The scattering length of the potential e^(−r) − r e^(−2r) in the s wave, bounded by its Born series

In the continuum in three dimensions, H = −∇² + g v(r) (ħ = 1, mass ½), with v(r) = e^(−r) − r e^(−2r). At zero energy and ℓ = 0 the radial function R approaches 1 − a/r. How tightly do N Born terms confine a at g = −1.55 and g = 12, and what changes with v multiplied by e^(−r)?

Bounds are rounded outwards (lower ones down, upper ones up), as is the limit on the eigenvalues x, but coefficients in formulas go to the nearest. Percentages, except shares of μ, come from the printed numbers.

Expand r R = Σ(−g)ⁿfₙ from the free solution f₀ = r. Later orders are bounded and solve −fₙ₊₁″ = v fₙ with fₙ₊₁(0) = 0. Then a = m₀g − m₁g² + m₂g³ − …, with mₙ = fₙ₊₁(∞).

v f₀ = r e^(−r) − r²e^(−2r)
f₁ = 13/8 − (2 + r)e^(−r) + (3/8 + r/2 + r²/4)e^(−2r)
m₀ = 13/8 = 1.625
v f₁ = 13e^(−r)/8 − (2 + 21r/8)e^(−2r) + (3/8 + 5r/2 + 5r²/4)e^(−3r) − (3r/8 + r²/2 + r³/4)e^(−4r)
f₂ = 3497/4608 − 13e^(−r)/8 + (37/32 + 21r/32)e^(−2r) − (23/72 + 25r/54 + 5r²/36)e^(−3r) + (15/512 + 37r/512 + 7r²/128 + r³/64)e^(−4r)
m₁ = 3497/4608 ≈ 0.7588976
m₂ ≈ 0.3839557, m₃ ≈ 0.1965086, m₄ ≈ 0.1007776, m₅ ≈ 0.05170253, m₆ ≈ 0.02652721

These are moments of a positive measure μ on the eigenvalues x of the Birman–Schwinger kernel K = √v (−∇²)⁻¹ √v, and a = ∫ g dμ/(1 + gx). Here Tr K = 3/4 = 0.75 and Tr K² = 1907/6912 ≈ 0.27590, which exceeds each x², so 0 < x < 1/1.9. For g > −1.9, Jensen's inequality for dμ shows that (13g/8)/(1 + 269g/576) is below a for repulsion and above it for attraction. For x dμ it gives a ≤ 13g/8 − (3497g²/4608)/(1 + 0.505939g). For (1 − 1.9x)dμ, whose mean is (m₁ − 1.9m₂)/(m₀ − 1.9m₁) ≈ 0.160473, it gives a ≥ 0.263407g/(1 + 0.160473g) + 1.36159g/(1 + 10g/19). With m₀m₂ − m₁² ≈ 0.048002, m₀m₃ − m₁m₂ ≈ 0.027943 and m₁m₃ − m₂² ≈ 0.0017080, the two-point Gauss rule sharpens the first formula to (13g/8 + 0.187058g²)/(1 + 0.582126g + 0.0355807g²). Decimals are shown rounded, while these formulas, the Born sums and the bounds use unrounded ones. The tables use such rules for N moments, fixing nodes at the ends of the range as needed (Radau, Lobatto), and gaps are relative to a as found by direct integration.

At g = −1.55 the sector has no bound state, since 1.55 < 1.9:
N | Born sum | lower | upper | gap
1 | −2.519 | −13.7 | −2.5 | 99%
2 | −4.342 | −12.5 | −9.1 | 30%
3 | −5.772 | −12.01 | −10.96 | 9.3%
4 | −6.906 | −11.71 | −11.296 | 3.7%
5 | −7.808 | −11.358 | −11.30913 | 0.43%
6 | −8.525 | −11.3125 | −11.309777 | 0.024%
7 | −9.095 | −11.309845 | −11.30979033 | 0.00048%
Direct integration (uncertified) gives −11.30979066, so the four-term sum misses by 39% and the Gauss rule by 0.12%.

At g = 12 the series diverges, its radius being below m₀/m₁ ≈ 2.141:
N | Born sum | lower | upper | gap
1 | 19.50 | 2.66 | 19.5 | 469%
2 | −89.78 | 2.95 | 4.57 | 45%
3 | 573.7 | 3.31 | 4.05 | 21%
4 | −3501 | 3.542 | 3.88 | 9.4%
5 | 21580 | 3.551 | 3.602 | 1.4%
6 | −132800 | 3.5871 | 3.599 | 0.33%
7 | 817700 | 3.58732 | 3.58850 | 0.033%
Direct integration (uncertified) gives 3.58831, so the upper bound has 86% of the slack at N = 4.

With v multiplied by e^(−r):
v f₀ = r e^(−2r) − r²e^(−3r)
f₁ = 19/108 − (1/4 + r/4)e^(−2r) + (2/27 + 4r/27 + r²/9)e^(−3r)
m₀ = 19/108 ≈ 0.1759259
v f₁ = 19e^(−2r)/108 − 19r e^(−3r)/108 − (1/4 + r/4)e^(−4r) + (2/27 + 43r/108 + 13r²/36)e^(−5r) − (2r/27 + 4r²/27 + r³/9)e^(−6r)
f₂ = 1084621/58320000 − 19e^(−2r)/432 + (19/1458 + 19r/972)e^(−3r) + (3/128 + r/64)e^(−4r) − (8/625 + 371r/13500 + 13r²/900)e^(−5r) + (5/2916 + 37r/5832 + 7r²/972 + r³/324)e^(−6r)
m₁ = 1084621/58320000 ≈ 0.01859775
m₂ ≈ 0.002163085, m₃ ≈ 0.0002553484
Now Tr K = 19/108 ≈ 0.17593 and Tr K² = 4789/324000 ≈ 0.014781, so 0 < x < 1/8.2. For g > −8.2, 0.0335215g/(1 + 0.0367335g) + 0.142404g/(1 + 5g/41) ≤ a ≤ 19g/108 − 0.0185978g²/(1 + 0.116309g). At g = −1.55 that is −0.327270 ≤ a ≤ −0.327192, around the integrated −0.32722646, a gap of 0.024% instead of 9.3%. The Gauss rule (19g/108 + 0.00522296g²)/(1 + 0.135402g + 0.00201839g²) gives a ≤ −0.32722619. Numerically, the largest x is 1/8.442 instead of 1/1.949, and its share of μ 87% instead of 89%.